Certified correlations of a spin-½ Heisenberg strip with six sites, one pentagon and one pendant spin per cell

Each cell n ∈ ℤ has spins aₙ, bₙ, cₙ, dₙ, fₙ and gₙ of length ½ (ħ = 1), and

H = Σₙ [0.5 aₙ·bₙ + 1.5 (aₙ·cₙ + cₙ·fₙ + dₙ·fₙ + fₙ·gₙ) − bₙ·dₙ − fₙ·aₙ₊₁].

Bound the mean of O = aₙ·bₙ, averaged over n, in every ground state, and then other correlations.

Bounds, including those on probabilities, are rounded outwards (lower ones down, upper ones up). Widths and probabilities come from the printed bounds.

The spectrum of O runs from −0.75 to 0.25. A matrix-product state of bond dimension χ = 48 has energy at most U = −3.1449 per cell. A ground state of H is a trial state for H + tΣₙO, so if that operator's energy is at least L(t), then t⟨O⟩ ≥ L(t) − U.

For t = 0.5, that operator is the sum of the translates of

K = 0.6 a₁·b₁ + 0.4 a₂·b₂ + a₁·c₁ + 0.5 a₂·c₂ − b₁·d₁ + 1.5 c₁·f₁ + 1.5 d₁·f₁ + 1.5 f₁·g₁ − f₁·a₂.

The lowest sectors of K begin at −3.255 for total spin ½, −3.35503 for 3/2 and −2.573 for 5/2. So ⟨O⟩ ≥ (−3.356 + 3.1449)/0.5 ≥ −0.423.

For t = −0.5, take

K = 1.1 a₁·c₁ + 0.4 a₂·c₂ − b₁·d₁ + 1.5 c₁·f₁ + 1.5 d₁·f₁ + 1.5 f₁·g₁ − f₁·a₂.

The cluster also holds b₂, which this operator leaves free but the sectors count. The lowest sectors of K begin at −3.0973 for total spin ½, −3.0973 for 3/2 and −2.620 for 5/2. So ⟨O⟩ ≤ (−3.098 + 3.1449)/(−0.5) ≤ −0.093.

Averaged over translations, any state's density matrix on the consecutive sites b₁, c₁, d₁, f₁, g₁, a₂, b₂, c₂, d₂, f₂, g₂ (written b₁…g₂) has equal marginals on its first and last five spins. Minimizing the energy over all such matrices, at round values of t picked with hindsight from the optimization below, gives:

t | L(t) | ⟨O⟩
−0.5 | −3.058 | ≤ −0.173
−0.2 | −3.1059 | ≤ −0.195
−0.1 | −3.1280 | ≤ −0.169
0.1 | −3.1810 | ≥ −0.361
0.2 | −3.2118 | ≥ −0.335
0.5 | −3.321 | ≥ −0.353

With t optimized for each side, and shown rounded, the interval closes as follows. Each row rests on separate certificates, which are not printed. Widths are fractions of the operator's spectral range.

best cluster tried of each length, by L(0) | L(0) | best t (lower, upper) | ⟨O⟩ | width | time
a₁…a₂ | −3.287 | 1.149, −1.05 | −0.552 to 0.028 | 58% | 0.2 s
g₁…a₃ | −3.212 | 0.74, −0.698 | −0.463 to −0.075 | 39% | 0.09 s
a₁…c₂ | −3.185 | 0.537, −0.51 | −0.408 to −0.101 | 31% | 0.2 s
d₁…a₃ | −3.165 | 0.376, −0.37 | −0.373 to −0.161 | 21% | 0.6 s
b₁…g₂ | −3.1530 | 0.237, −0.233 | −0.334 to −0.196 | 14% | 3 s

Without any U, b₁…g₂ allows −0.75 to 0.25; with U = −2.12499 (χ = 1), −0.75 to 0.25; with U = −3.075 (χ = 2), −0.472 to −0.052; with U = −3.1428 (χ = 4), −0.342 to −0.187.

The same method bounds other means. The last two columns, from the density matrix that gives L(0) and from the trial state, are uncertified.

operator | spectral range | proved on b₁…g₂ | width | at L(0) | trial state
aₙ·bₙ | 1 | −0.334 to −0.196 | 14% | −0.265 | −0.267
aₙ·cₙ | 1 | −0.645 to −0.555 | 9.0% | −0.603 | −0.605
bₙ·dₙ | 1 | 0.207 to 0.238 | 3.1% | 0.225 | 0.224
cₙ·fₙ | 1 | −0.334 to −0.230 | 10% | −0.282 | −0.276
dₙ·fₙ | 1 | −0.468 to −0.356 | 11% | −0.414 | −0.416
fₙ·gₙ | 1 | −0.530 to −0.420 | 11% | −0.477 | −0.479
fₙ·aₙ₊₁ | 1 | 0.098 to 0.162 | 6.4% | 0.132 | 0.124
bₙ·cₙ | 1 | 0.149 to 0.215 | 6.6% | 0.186 | 0.187
cₙ·dₙ | 1 | 0.149 to 0.210 | 6.1% | 0.182 | 0.181

These averages over n have consequences. The spins aₙ and cₙ are entangled for at least some n, as −0.555 < −0.25, the limit for separable states, and form a singlet with mean probability 80.5 to 89.5%. The spins dₙ and fₙ are entangled for at least some n, as −0.356 < −0.25, and form a singlet with mean probability 60.6 to 71.8%. The spins fₙ and gₙ are entangled for at least some n, as −0.42 < −0.25, and form a singlet with mean probability 67.0 to 78.0%.